Two qubits with ZZ coupling, and two modes with anisotropic and bond coupling

With Pauli matrices X, Y, Z and untruncated oscillators a and b, in units of a's quantum,
H = 0.5(Z₁ + Z₂) − 0.5Z₁Z₂ + a†a + 2b†b + [(0.3(X₁ + X₂) + 0.15i(Y₁ + Y₂))a† + h.c.] + 0.5Z₁Z₂(b + b†).
Bound the ground energy E from below, by sums of squares and by constraints on the ground state's moments.

Bounds are rounded outwards (lower ones down, upper ones up). Gaps and percentages come from the printed numbers, unless stated otherwise.

H is real and commutes with Z₁Z₂(−1)^(a†a) and the relabelling (2 → 1, 1 → 2). A Ritz state with up to 6 quanta gives E ≤ −1.75334130, which is S ≈ 0.253 below the uncoupled level at −1.500. Dropping the squares A†A with A = 0.3(X₁ + X₂) + 0.15i(Y₁ + Y₂) + a and 2A†A with A = 0.25Z₁Z₂ + b leaves −0.35 + 0.59(Z₁ + Z₂) − 0.18X₁X₂ − 0.045Y₁Y₂ − 0.5Z₁Z₂, so E ≥ −2.0377, a gap of 1.1 S.

Any other squares A†A may be dropped too, if what remains acts on the qubits alone. Letting A combine a, a†, b, b† and qubit operators of the same symmetry gives −1.7681, closing 95% of that gap. Further terms in A, the best pair first, with the runners-up in brackets:
Z₁Z₂a and Z₁Z₂a†: −1.7669, 95% closed (in their place, the pair with X₁X₂a would reach about −1.7669 and that with Y₁Y₂a −1.7671).

Pruned and rounded, such a certificate is H = R + Σ Qᵢⱼvᵢ†vⱼ, with Q positive semidefinite and given by its lower triangle:
v = (X₁ + X₂, i(Y₁ + Y₂), a, a†),
Q = [0.257; −0.244, 0.256; 0.152, −0.006, 0.904; 0.148, −0.156, 0, 0.096].
v = (Z₁Z₂, b),
Q = [0.126; 0.5, 2].
Expanding reproduces H's terms with oscillators, here up to adjoints and relabelling:
X₁a: 0.152 + 0.148 = 0.3
iY₁a: 0.006 − 0.156 = −0.15
Z₁Z₂b: 0.5
a†a: 0.904 + 0.096 = 1
b†b: 2
What remains is R = −1.248 + 0.012(Z₁ + Z₂) − 0.514X₁X₂ − 0.512Y₁Y₂ − 0.5Z₁Z₂, whose lowest eigenvalue gives E ≥ −1.774. This short version closes 93% of the first gap.

Allowing every A that is linear in the oscillators is the same as minimizing ⟨H⟩ over moments of degree 2 with all ⟨A†A⟩ ≥ 0, and gives −1.753419. An eigenstate also has ⟨[H, O]⟩ = 0, which that optimum violates. Of the most violated cases, these four gain most, with shares from unrounded bounds:
[H, Z₁Z₂b] = −0.5 − 2Z₁Z₂b + 0.3(X₁Z₂ab − X₁Z₂a†b + Z₁X₂ab − Z₁X₂a†b) − 0.6i(Y₁Z₂ab + Y₁Z₂a†b + Z₁Y₂ab + Z₁Y₂a†b) has the mean 0.0015. Imposed alone, it closes 1.1% of what is left.
[H, Z₁b] = −0.5Z₂ − 2Z₁b + 0.3(X₁ab − X₁a†b) − 0.6i(Y₁ab + Y₁a†b) has the mean −7.2e-4. Imposed alone, it closes under 1% of what is left.
[H, X₁X₂b] = 0.5Y₁Y₂ − 2X₁X₂b + i(X₁Y₂b + Y₁X₂b) − 0.3(X₁Z₂ab − X₁Z₂a†b + Z₁X₂ab − Z₁X₂a†b) has the mean −7.8e-4. Imposed alone, it closes under 1% of what is left.
[H, Y₁Y₂b] = 0.5X₁X₂ − i(X₁Y₂b + Y₁X₂b) − 2Y₁Y₂b + 0.6i(Y₁Z₂ab + Y₁Z₂a†b + Z₁Y₂ab + Z₁Y₂a†b) has the mean −6.8e-4. Imposed alone, it closes under 1% of what is left.
A ground state has ⟨O†[H, O]⟩ ≥ 0 as well, since O cannot lower its energy. The cases that limit the fourth moments are
O = a²: ⟨0.6(X₁a†²a + X₂a†²a) + 0.3i(Y₁a†²a + Y₂a†²a) + 2a†²a²⟩ ≤ 0.
O = ab: ⟨0.3(X₁a†b†b + X₂a†b†b) + 0.15i(Y₁a†b†b + Y₂a†b†b) + 0.5Z₁Z₂a†b†a + 3a†b†ab⟩ ≤ 0.
O = b²: ⟨Z₁Z₂b†²b + 4b†²b²⟩ ≤ 0.

In the table O runs over the products whose commutator fits the degree, and ⟨Oᵢ†[H, Oⱼ]⟩ is a positive matrix.
constraints | moments | lower bound | gap/S | time
degree 2: squares | 44 | −1.753419 | 3.1e-4 | 20 ms
and [H, O] | 44 | −1.753414 | 2.9e-4 | 20 ms
and O†[H, O] | 44 | −1.753414 | 2.9e-4 | 50 ms
degree 4: squares alone | 189 | −1.753419 | 3.1e-4 | 0.1 s
and O†[H, O] for O = a², ab, b² | 189 | −1.7533429 | 6.3e-6 | 0.2 s
and [H, O] | 189 | −1.75334206 | 3.0e-6 | 0.2 s
and O†[H, O] | 189 | −1.75334150* | 7.9e-7 | 0.4 s
*Proved, but the solver was too inaccurate to tell whether these constraints give more.
Squares of degree 4 alone gain nothing, as their quartic terms cannot cancel. The solver's residuals are bounded with the ground state's ‖aᵏψ‖ ≤ 0.9ᵏ and ‖bᵏψ‖ ≤ 0.25ᵏ, which follow from taking those powers for O. Maximizing ⟨H⟩ under the last row's constraints gives E ≤ −1.7533409 with no trial state.

With ⟨H⟩ held below the Ritz bound, the sixth row encloses these moments of the equal mixture of ground states:
moment | first row's optimum (uncertified) | proved
⟨Z₁⟩ | −0.955 | [−0.9547, −0.9546]
⟨Z₁Z₂⟩ | 0.919 | [0.9187, 0.9188]
⟨X₁a⟩ | −0.156 | [−0.1561, −0.1560]
⟨iY₁a⟩ | 0.136 | [0.1359, 0.1360]
⟨Z₁Z₂b⟩ | −0.226 | [−0.2260, −0.2259]
⟨a²⟩ | 0.053 | [0.0528, 0.0529]
⟨a†a⟩ | 0.047 | [0.0470, 0.0471]
⟨b†b⟩ | 0.054 | [0.0542, 0.0543]